Certified correlations of a spin-½ Heisenberg strip with three sites, one square and one hexagon per cell

Each cell n ∈ ℤ has spins aₙ, bₙ and cₙ of length ½ (ħ = 1), and

H = Σₙ [aₙ·bₙ + bₙ·cₙ + aₙ·bₙ₊₁ + bₙ·cₙ₊₁ + cₙ·aₙ₊₂].

Bound the mean of O = cₙ·aₙ₊₂, averaged over n, in every ground state, and then other correlations.

Bounds, including those on probabilities, are rounded outwards (lower ones down, upper ones up). Widths and probabilities come from the printed bounds.

The spectrum of O runs from −0.75 to 0.25. A matrix-product state of bond dimension χ = 48 has energy at most U = −1.6661 per cell. A ground state of H is a trial state for H + tΣₙO, so if that operator's energy is at least L(t), then t⟨O⟩ ≥ L(t) − U.

For t = −1, that operator is the sum of the translates of

K = 0.05 a₁·b₁ + 0.9 a₂·b₂ + 0.05 a₃·b₃ + 0.05 b₁·c₁ + 0.9 b₂·c₂ + 0.05 b₃·c₃ + 0.95 a₁·b₂ + 0.05 a₂·b₃ + 0.05 b₁·c₂ + 0.95 b₂·c₃.

The lowest sectors of K begin at −1.474 for total spin ½, −1.498 for 3/2 and −1.416 for 5/2. So ⟨O⟩ ≤ (−1.498 + 1.6661)/(−1) ≤ −0.168.

Averaged over translations, any state's density matrix on the consecutive sites a₁, b₁, c₁, a₂, b₂, c₂, a₃, b₃, c₃, a₄, b₄ (written a₁…b₄) has equal marginals on its first and last eight spins. Minimizing the energy over all such matrices, at round values of t picked with hindsight from the optimization below, gives:

t | L(t) | ⟨O⟩
−2 | −1.695 | ≤ 0.015
−1 | −1.466 | ≤ −0.200
−0.5 | −1.581 | ≤ −0.170
1 | −2.294 | ≥ −0.628
2 | −2.841 | ≥ −0.588
5 | −4.813 | ≥ −0.630

With t optimized for each side, and shown rounded, the interval closes as follows. Each row rests on separate certificates, which are not printed. At infinite t, H drops out, which leaves a bound on O alone, such as an end of its spectrum. Widths are fractions of the operator's spectral range.

best cluster tried of each length, by L(0) | L(0) | best t (lower, upper) | ⟨O⟩ | width | time
a₁…a₃ | −2.390 | ∞, −0.975 | −0.75 to 0.065 | 82% | 0.09 s
a₁…b₃ | −2.388 | ∞, −0.977 | −0.75 to 0.060 | 81% | 0.1 s
a₁…c₃ | −1.972 | ∞, −0.897 | −0.75 to −0.237 | 51% | 0.3 s
a₁…a₄ | −1.871 | 4.9, −0.854 | −0.735 to −0.246 | 49% | 0.8 s
a₁…b₄ | −1.806 | 1.956, −0.836 | −0.587 to −0.252 | 34% | 3 s

Without any U, a₁…b₄ allows −0.75 to 0.25; with U = −0.812 (χ = 1), −0.75 to 0.25; with U = −1.163 (χ = 2), −0.725 to 0.25; with U = −1.322 (χ = 4), −0.699 to 0.142; with U = −1.477 (χ = 8), −0.661 to −0.032.

The same method bounds other means. The last two columns, from the density matrix that gives L(0) and from the trial state, are uncertified.

operator | spectral range | proved on a₁…b₄ | width | at L(0) | trial state
aₙ·bₙ | 1 | −0.503 to −0.051 | 45% | −0.265 | −0.299
aₙ·bₙ₊₁ | 1 | −0.562 to −0.139 | 42% | −0.404 | −0.333
cₙ·aₙ₊₂ | 1 | −0.587 to −0.252 | 34% | −0.469 | −0.402
cₙ·aₙ₊₁ | 1 | −0.313 to 0.071 | 38% | −0.108 | −0.100
aₙ·cₙ | 1 | −0.128 to 0.199 | 33% | 0.058 | 0.079
bₙ·aₙ₊₁ | 1 | −0.202 to 0.131 | 33% | −0.019 | −0.022
aₙ·aₙ₊₁ | 1 | −0.042 to 0.213 | 26% | 0.132 | 0.122
bₙ·bₙ₊₁ | 1 | 0.010 to 0.216 | 21% | 0.154 | 0.136
aₙ·cₙ₊₁ | 1 | 0.006 to 0.25 | 24% | 0.201 | 0.184

These averages over n have consequences. The spins cₙ and aₙ₊₂ are entangled for at least some n, as −0.252 < −0.25, the limit for separable states, and form a singlet with mean probability 50.2 to 83.7%. The signs of ⟨cₙ·aₙ₊₁⟩, ⟨aₙ·cₙ⟩, ⟨bₙ·aₙ₊₁⟩ and ⟨aₙ·aₙ₊₁⟩ stay open.